Bose–Hubbard model on the ladder with unequal legs at filling 1

Each site of the infinite ladder with unequal legs (one leg of A sites and one of B sites) holds any number of bosons, n = b†b. An A site (1/2 of all) has 2 AA bonds and 1 rung bond, and a B site has 2 BB bonds and 1 rung bond.
H = −Σ_AA K_ij − 2 Σ_BB K_ij − ¼ Σ_rung K_ij + Σ u_i, with K_ij = b_i†b_j + h.c. and u = (3/2)n(n − 1), to which B sites add (3/2)n.
Bound e, the lowest energy per site at mean density ⟨n⟩ = 1.

Bounds and percentage ranges are rounded outwards (lower ends down, upper ends up). Gaps and other percentages come from the printed numbers.

Anderson's bound writes H as a sum of overlapping cluster Hamiltonians h, each at least its lowest level. Single bonds need no chemical potential here. Each h conserves N = Σ n, so small N can be diagonalized (levels at or near the minimum are rounded down, to certified floors). For the tail of large N, h is bounded by a sum of one-site floors, since ±K_ij ≤ n_i + n_j.
An AA bond has h = −K₁₂ + (4/9)(u₁ + u₂). On |1, 1⟩, |2, 0⟩ (symmetrized) it is [0, −2; −2, 4/3]. For N = 0…3 the lowest levels are 0, −1, −1.4416, −1.239. For whole n the floor is (2/3)n² − (5/3)n ≥ 0.6n − 28/15 on each end, so h ≥ 0.6N − 56/15, which is at least −1.3334 from N = 4 on.
A BB bond has h = −2K₁₂ + (8/17)(u₁ + u₂). On |1, 1⟩, |2, 0⟩ (symmetrized) it is [24/17, −4; −4, 48/17]. For N = 0…4 the lowest levels are 0, −1.294, −1.9442, −1.921, −1.215. For whole n the floor is (12/17)n² − 2n ≥ 2n − 96/17 on each end, so h ≥ 2N − 192/17, which is at least −1.2942 from N = 5 on.
A rung bond, from A to B, has h = −¼K₁₂ + (1/9)u₁ + (1/17)u₂. On |0, 2⟩, |1, 1⟩, |2, 0⟩ it is [6/17, −¼√2, 0; −¼√2, 3/34, −¼√2; 0, −¼√2, 1/3]. For N = 0…4 the lowest levels are 0, −0.21, −0.3004, −0.276, −0.138. For whole n the floor is (1/6)n² − (5/12)n ≥ 0.2n − 17/30 on A and (3/34)n² − 0.25n ≥ 0.2n − 189/340 on B, so h ≥ 0.2N − 229/204, which is at least −0.1226 from N = 5 on.
So e ≥ 1/2 × (−1.4416) + 1/2 × (−1.9442) + 1/2 × (−0.3004) ≥ −1.844.

Trial states bound e from above. The best Gutzwiller product of one-site states that was found has probabilities P(0), P(1), … ≈ 0.262, 0.542, 0.178, 0.017, 0.001, <0.001, … with |⟨b⟩| = 0.92 on A, and 0.266, 0.470, 0.219, 0.041, 0.004, <0.001, … with |⟨b⟩| = 1.00 on B. From its unrounded amplitudes, on-site energy 1.685 and hopping −3.066 give e ≤ −1.381. Products of clusters of 2 sites, holding 1/2 of the AA bonds and 1/2 of the BB bonds, give −1.414. Matrix-product states of bond dimension 2, 4, 8 and 12 give −1.437, −1.475, −1.482 and −1.483.

In the table, a cluster's bonds first have equal weights within a class, each with its share of its ends. Then each u, n and bond gets its own weight. The chemical potential is optimized for every entry. Sectors up to the listed N are certified one by one, on symmetric states, which hold the lowest level by Perron–Frobenius. A star is all the bonds at one site. A double star is a bond and every bond that touches it. 'With all neighbours' adds every adjacent site, and all bonds among them. Gaps from the reweighted bounds to −1.483 are relative to T = 3.08, the size of the hopping energy in the matrix-product state.
clusters | sites | N ≤ | states in the largest sector | e ≥ (equal) | e ≥ (reweighted) | gap | seconds
bonds | 2, 2, 2 | 24 | 25 | −1.843 | −1.841 | 12% | 0.3
stars | 4, 4 | 21 | 1078 | −1.617 | −1.607 | 4.0% | 3
4-rings | 4 | 10 | 146 | −1.707 | −1.707 | 7.3% | 0.1
double stars | 6, 6, 6 | 23 | 49140 | −1.579 | −1.554 | 2.3% | 93
two 4-rings on one bond | 6 | 15 | 7872 | −1.590 | −1.582 | 3.2% | 2
bonds with all neighbours | 6, 6, 6 | 23 | 49504 | −1.588 | −1.554 | 2.3% | 100

Once averaged over the lattice's symmetries, a state has the same ⟨n⟩, ⟨u⟩ and ⟨K⟩ throughout each class, and reweighting exploits that. The optimum of the equally weighted bonds with all neighbours has these uncertified averages (leaving out a cluster whose bonds' best weights are nearly 0, where any missing share lies):
part | averages | its best share of the class's u or K
α: 2 A sites of degree 3 | ⟨n⟩ = 0.95, ⟨u⟩ = 0.61 | 0.76
β: 2 A sites of degree 1 | ⟨n⟩ = 0.96, ⟨u⟩ = 0.54 | 0.19
γ: 2 B sites of degree 2 | ⟨n⟩ = 1.08, ⟨u⟩ = 2.52 | 0.01
1 AA bond α–α | ⟨K⟩ = 1.71 | 0.47
2 AA bonds α–β | ⟨K⟩ = 1.77 | 0.52
2 rung bonds α–γ | ⟨K⟩ = 1.58 | 0.50
1 BB bond γ–γ | ⟨K⟩ = 2.12 | <0.01
δ: 2 B sites of degree 3 | ⟨n⟩ = 1.04, ⟨u⟩ = 2.48 | 0.78
ε: 2 B sites of degree 1 | ⟨n⟩ = 1.03, ⟨u⟩ = 2.36 | 0.20
ζ: 2 A sites of degree 2 | ⟨n⟩ = 0.94, ⟨u⟩ = 0.52 | 0.04
1 BB bond δ–δ | ⟨K⟩ = 1.98 | 0.47
2 BB bonds δ–ε | ⟨K⟩ = 2.01 | 0.52
2 rung bonds δ–ζ | ⟨K⟩ = 1.55 | 0.48
1 AA bond ζ–ζ | ⟨K⟩ = 1.77 | <0.01
After reweighting, ⟨u⟩ = 0.60 on A sites, ⟨u⟩ = 2.52 on B sites, ⟨K⟩ = 1.74 to 1.76 on AA bonds, ⟨K⟩ = 1.73 on rung bonds and ⟨K⟩ = 2.03 to 2.06 on BB bonds. Leaving the weights of n, of u or of the bonds unoptimized gives −1.558, −1.584 or −1.583. With all weights free, also making equivalent sites agree on every P(n) up to n = 4 adds nothing visible. Thus −1.554 ≤ e ≤ −1.483, and the Gutzwiller bound is too high by 3.3% to 5.7% of T.

With the hopping scaled by s, using reweighted two 4-rings on one bond:
s | e ≥ | Gutzwiller e ≤ | its largest |⟨b⟩|
1/4 | 0.484 | 0.594 | 0.77
1/2 | −0.118 | 0.039 | 0.89
3/4 | −0.823 | −0.638 | 0.94
5/4 | −2.381 | −2.167 | 1.04
3/2 | −3.211 | −2.986 | 1.09
2 | −4.943 | −4.699 | 1.15
As e is concave in s, the true hopping energy at s = 1 is at least (−3.211 + 1.483)/0.5 = −3.456 and at most (−1.483 + 0.118)/0.5 = −2.73.